Three strictly correlated electrons in a dot of 10 squares

In the continuous plane, the density ρ is constant on unit squares, listed with their lowest corners: A (0,0) 0.2, B (1,0) 0.2, C (0,1) 0.3, D (1,1) 0.4, E (1,2) 0.5, F (2,2) 0.3, G (0,3) 0.3, H (1,3) 0.4, J (0,4) 0.2, K (1,4) 0.2. Pairs at distance d repel with w = 1/d. V is the least mean repulsion of any plan, a joint distribution of the 3 positions with density ρ.

Bounds on V are rounded outwards (lower ones down, upper ones up). Gaps come from the printed numbers.

With ∫rρ = (3.8, 7.5) and ∫r²ρ = 29.800, the mean d² of a pair is at most (29.800 − 70.69/3) ≈ 6.237, which would need a fixed centre of mass. As w is falling and convex in d², V ≥ 1.201.

A plan on cell centres becomes a continuous one, with the same distances, when all particles slide together across their cells. This one gives V ≤ 1.538:
probability | cells | d² | repulsion, rounded
0.1 | ADH | 2, 10, 4 | 0.707 + 0.316 + 0.500 = 1.523
0.1 | AEH | 5, 10, 1 | 0.447 + 0.316 + 1.000 = 1.763
0.1 | BEG | 4, 10, 2 | 0.500 + 0.316 + 0.707 = 1.523
0.1 | BEJ | 4, 17, 5 | 0.500 + 0.243 + 0.447 = 1.190
0.2 | CEK | 2, 10, 4 | 0.707 + 0.316 + 0.500 = 1.523
0.1 | CFH | 5, 5, 2 | 0.447 + 0.447 + 0.707 = 1.601
0.2 | DFG | 2, 5, 5 | 0.707 + 0.447 + 0.447 = 1.601
0.1 | DHJ | 4, 10, 2 | 0.500 + 0.316 + 0.707 = 1.523

For a lower bound, take any plan and round each coordinate up or down at random, independently and without bias, to a mesh of spacing h. That adds a variance of h²/6 on average, so if w″ ≤ κ the repulsion rises by at most κh²/6 for each pair and axis, or κh² in all. Lowering 1/d to (3c² − d²)/(2c³) for d < c makes κ = 2/c³. Whatever the plan, each cell's weight goes equally to its corners, giving node occupations m. So for any potential u on the nodes, the rounded plan costs at least the mesh bound, Σmu + min(repulsion − Σu), minimized over all their configurations. For h = 1 and c = 2.3, with an optimal u rounded:
y = 0, x = 0, 1, 2: m = 0.05, 0.1, 0.05; u = 0, 0.056, 0.034
y = 1, x = 0, 1, 2: m = 0.125, 0.275, 0.15; u = 0.201, 0.341, 0.295
y = 2, x = 0, 1, 2, 3: m = 0.075, 0.3, 0.3, 0.075; u = 0.348, 0.528, 0.491, 0.267
y = 3, x = 0, 1, 2, 3: m = 0.075, 0.3, 0.3, 0.075; u = 0.348, 0.536, 0.491, 0.267
y = 4, x = 0, 1, 2: m = 0.125, 0.275, 0.15; u = 0.201, 0.341, 0.313
y = 5, x = 0, 1, 2: m = 0.05, 0.1, 0.05; u = 0.009, 0.065, 0.052
Rounded down, Σmu is 1.0519 and the minimum is 0.1762, with particles at (0, 1), (2, 3) and (2, 3).

Finer meshes, with upper bounds from sliding plans across cells of side h (the best of which stands for V in gap/V), give
h | nodes | c | mesh bound | κh², rounded up | V ≥ | V ≤ | gap/V | time
1 | 20 | 2.3 | 1.228 | 0.165 | 1.063 | 1.538 | 34% | 0.02 s
1/2 | 59 | 2 | 1.316 | 0.063 | 1.253 | 1.405 | 11% | 0.05 s
1/3 | 118 | 1.9 | 1.339 | 0.033 | 1.306 | 1.390 | 6.1% | 0.3 s
1/4 | 197 | 1.8 | 1.356 | 0.022 | 1.334 | 1.385 | 3.7% | 0.9 s
1/6 | 415 | 1.8 | 1.359 | 0.010 | 1.349 | 1.382 | 2.4% | 9 s

Averages over the finest plan (uncertified):
one electron in | the others' centre | nearest neighbour
A, around (0.5, 0.5) | (1.4, 3.0) | 2.2
B, around (1.5, 0.5) | (1.4, 3.3) | 2.0
C, around (0.5, 1.5) | (1.6, 3.0) | 1.9
D, around (1.5, 1.5) | (1.1, 3.3) | 1.8
E, around (1.5, 2.5) | (1.1, 2.5) | 1.8
F, around (2.5, 2.5) | (0.8, 2.5) | 1.8
G, around (0.5, 3.5) | (1.6, 2.0) | 1.9
H, around (1.5, 3.5) | (1.1, 1.7) | 1.8
J, around (0.5, 4.5) | (1.4, 2.0) | 2.2
K, around (1.5, 4.5) | (1.4, 1.7) | 2.0